Effective mass along ∇x from the ground state's density, in a rectangular lattice with plane group p2gg

In the infinite continuum, H = −∇² + (∇²√ρ)/√ρ has ground state √ρ, where

ρ = 1 − 0.3 C₁ − 0.6 C₂
C₁ = cos x cos y
C₂ = sin x sin 2y

The coordinates are the phases of the reciprocal basis vectors, in which ∇² = ∂x² + 0.75∂y². For small k along ∇x the lowest band is φ|k|². Bound φ = m/m*, which is also a mean-field condensate's superfluid fraction at this density.

Bounds are rounded outwards (lower ones down, upper ones up). Percentages come from the printed numbers.

For periodic u, the state √ρ exp(iκ(x + u)) has energy κ²J, where J = ⟨ρ|∇(x + u)|²⟩ is a mean over the cell. The best u is exact to order κ², so φ = min J. Subdividing the cell proves 0.36 ≤ ρ ≤ 1.64, so φ ≥ 0.36. By Cauchy–Schwarz, any conserved current also gives a lower bound. A uniform one gives φ ≥ 1/⟨1/ρ⟩ ≥ 0.87, and straight streamlines (Leggett) the mean of each line's harmonic mean, φ ≥ 0.87. At fixed x, ρ averages to 1, so no u(x) improves on φ ≤ 1.

Any u has a residual r = ∇·ρ∇(x + u), and correcting it would lower J by exactly ⟨r (−∇·ρ∇)⁻¹ r⟩. Replacing ρ there by its extremes puts the minimum between J − R/0.36 and J − R/1.64, where R = ⟨r (−∇²)⁻¹ r⟩. These nine waves are needed, with −∇²f = tf:

wave | t | mean square
f₁ = sin x cos y | 1.75 | 1/4
f₂ = cos x sin 2y | 4 | 1/4
f₃ = sin y | 0.75 | 1/2
f₄ = sin 2x | 4 | 1/2
f₅ = cos 2x sin y | 4.75 | 1/4
f₆ = sin 3y | 6.75 | 1/2
f₇ = sin 2x cos 2y | 7 | 1/4
f₈ = cos 2x sin 3y | 10.75 | 1/4
f₉ = sin 2x cos 4y | 16 | 1/4

∇x·∇C₁ = −f₁ and ∇x·∇C₂ = f₂. So u = 0 has r = 0.3 f₁ − 0.6 f₂ and R = 0.3²×(1/4)/1.75 + 0.6²×(1/4)/4 ≈ 0.03536, giving 0.901 ≤ φ ≤ 0.979. Next vary u in f₁ and f₂.

−∇·(C₁∇f₁) = (1/2) f₄ + (7/8) f₇
−∇·(C₂∇f₁) = −(3/16) f₃ − (5/16) f₅ + (9/16) f₆ − (17/16) f₈
−∇·(C₁∇f₂) = (3/8) f₃ + (7/8) f₅ + (9/8) f₆ + (13/8) f₈
−∇·(C₂∇f₂) = (1/2) f₄ − 2 f₉

With coefficients c₁ and c₂, J = 1 − 0.15 c₁ + 0.3 c₂ + 0.4375 c₁² + c₂². Near its minimum, u = 0.17 f₁ − 0.15 f₂ has J ≈ 0.964644 and
r = 0.0025 f₁ − 0.036 f₃ − 0.0195 f₄ − 0.07125 f₅ + 0.00675 f₆ + 0.044625 f₇ − 0.1815 f₈ + 0.18 f₉.
Then R ≈ 0.00253 (its largest parts being 34% from f₃, 30% from f₈ and 20% from f₉), so 0.9576 ≤ φ ≤ 0.9632. The best u has the symmetry of ∇x·∇ρ, and all such waves up to a cutoff give:

symmetrized waves in u | J ≤ | φ ≥ | φ ≤ | width/(1 − φ) | time
4 with t ≤ 4 | 0.9637 | 0.9588 | 0.9627 | 10% | 0.7 ms
9 with t ≤ 9.75 | 0.9633 | 0.9593 | 0.9625 | 8.3% | 0.4 ms
20 with t ≤ 21 | 0.96176 | 0.96154 | 0.96172 | 0.47% | 0.5 ms
44 with t ≤ 49 | 0.9616714 | 0.9616587 | 0.9616686 | 0.026% | 0.6 ms
97 with t ≤ 106.75 | 0.96166584 | 0.96166574 | 0.96166582 | 0.00021% | 1 ms

So 1.03986226 ≤ m*/m ≤ 1.03986236. Second order in ρ − 1 gives 1 − 0.03536, which is provably too high, by about 7.8% of 1 − φ. Along ∇y, φ lies in [0.9167, 0.9168], so that direction is heavier.

Changing the modulation gives:

ρ | second order | certified φ
1 − 0.15 C₁ − 0.3 C₂ | 0.9912 | [0.9909, 0.9910]
1 − 0.6 C₂ | 0.9775 | [0.9766, 0.9767]
1 − 0.3 C₁ | 0.9871 | [0.9869, 0.9870]